Lowest level of a decomino with free and hard walls

· A · ·
B C D ·
E F G H
I J · ·

In the union of these 10 unit squares, a particle has the energy ∫|∇ψ|² + ∮αψ², so that ∂ψ/∂n + αψ = 0 on the boundary. Here α = ∞ (hard, ψ = 0) along the right of J; and α = 0 (free, or Neumann) on every other wall. Bound the lowest eigenvalue λ, in the continuum. Then bound the probabilities of some well-occupied squares.

Bounds, including those on probabilities, are rounded outwards (lower ones down, upper ones up). Gaps and the probabilities' ranges come from the printed bounds.

Along a straight run of squares, the energy per unit probability is at least the lowest level of an interval with the same length and end coefficients.

direction | runs | length | α at the ends | level ≥
along x | A | 1 | 0, 0 | 0
along x | BCD | 3 | 0, 0 | 0
along x | EFGH | 4 | 0, 0 | 0
along x | IJ | 2 | 0, ∞ | 0.6168
along y | ACFJ | 4 | 0, 0 | 0
along y | BEI | 3 | 0, 0 | 0
along y | DG | 2 | 0, 0 | 0
along y | H | 1 | 0, 0 | 0

No square's two runs are cheaper than A's, so slicing gives only λ ≥ 0.

From above, try a piecewise bilinear ψ with these corner values:

 · 20 20  ·  ·
17 18 18 16  ·
15 14 14 14 16
12 10  0 14 16
11  7  0  ·  ·

Summed over A to J, ∫|∇ψ|² = (24 + 58 + 96 + 64 + 88 + 736 + 784 + 24 + 82 + 456)/6 = 402 and ∫ψ² = (13008 + 9244 + 9264 + 8680 + 5896 + 3592 + 4312 + 8112 + 3640 + 876)/36 = 5552/3. So λ ≤ 603/2776 ≤ 0.2173.

Hersch's method gives each shared edge its own number p, and adds p∫ψ² over that edge to the energy on one side and −p∫ψ² on the other, which changes nothing in total. Each square then separates into intervals with these Robin coefficients at their ends (α at walls), and λ is at least the lowest square's level. The table gives each interval's two coefficients and its ground state, with rounded constants and coordinates measured within the square, and adds up the exact levels, each rounded down.

square | x ends: ground state | y ends: ground state | level ≥
A | (0, 0): 1 | (0.1, 0): cos(0.311(1−y)) | 0.0967
B | (0, −0.08): cosh(0.287x) | (0.19, 0): cos(0.423(1−y)) | −0.0822 + 0.1785 = 0.0963
C | (0.08, −0.02): cos(0.239x − 0.32) | (0.16, −0.1): cos(0.208y − 0.66) | 0.0572 + 0.0431 = 0.1003
D | (0.02, 0): cos(0.141(1−x)) | (0.08, 0): cos(0.279(1−y)) | 0.0198 + 0.0779 = 0.0977
E | (0, 0.11): cos(0.326x) | (0.22, −0.19): sinh(0.108y + 0.54) | 0.1060 − 0.0117 = 0.0943
F | (−0.11, −0.32): cosh(0.677x − 0.16) | (1.05, −0.16): cos(0.743y − 0.96) | −0.4587 + 0.5519 = 0.0932
G | (0.32, −0.1): cos(0.418x − 0.65) | (0, −0.08): cosh(0.287y) | 0.1750 − 0.0822 = 0.0928
H | (0.1, 0): cos(0.311(1−x)) | (0, 0): 1 | 0.0967
I | (0, 0.38): cos(0.580x) | (0, −0.22): cosh(0.487y) | 0.3364 − 0.2372 = 0.0992
J | (−0.38, ∞): sin(1.28(1−x)) | (0, −1.05): cosh(1.24y) | 1.6455 − 1.5410 = 0.1045

Hence λ ≥ 0.0928, set by G. Subdividing tightens this. Each row below uses the optimal p on its grid for the lower bound, and Rayleigh–Ritz with piecewise biquadratic functions for the upper one. Graded parts grow as 1:3:5:… from both ends.

parts per side | numbers p | functions | lower | upper | gap/upper | time
1 | 12 | 54 | 0.0966 | 0.1757 | 45% | 8 ms
2 equal | 64 | 188 | 0.1129 | 0.1645 | 31% | 20 ms
4 graded | 288 | 696 | 0.1301 | 0.1539 | 15% | 40 ms
8 graded | 1216 | 2672 | 0.1394 | 0.1497 | 6.9% | 0.1 s
16 graded | 4992 | 10464 | 0.1438 | 0.1481 | 2.9% | 0.7 s

Add a potential ±v where the ground state has probability P. As a trial state it gives λ(±v) ≤ λ ± vP, so with λ ≤ 0.1481, Hersch's lower bounds on λ(+v) and λ(−v) confine P.

place | v | λ(+v) ≥ | λ(−v) ≥ | proved range of P | best trial state
A | 0.2 | 0.1713 | 0.1042 | 11.6% to 22.0% | 16.8%
H | 0.2 | 0.1644 | 0.1086 | 8.1% to 19.8% | 13.3%
D | 0.5 | 0.1987 | 0.0640 | 10.1% to 16.9% | 13.2%
C | 0.5 | 0.2017 | 0.0729 | 10.7% to 15.1% | 12.9%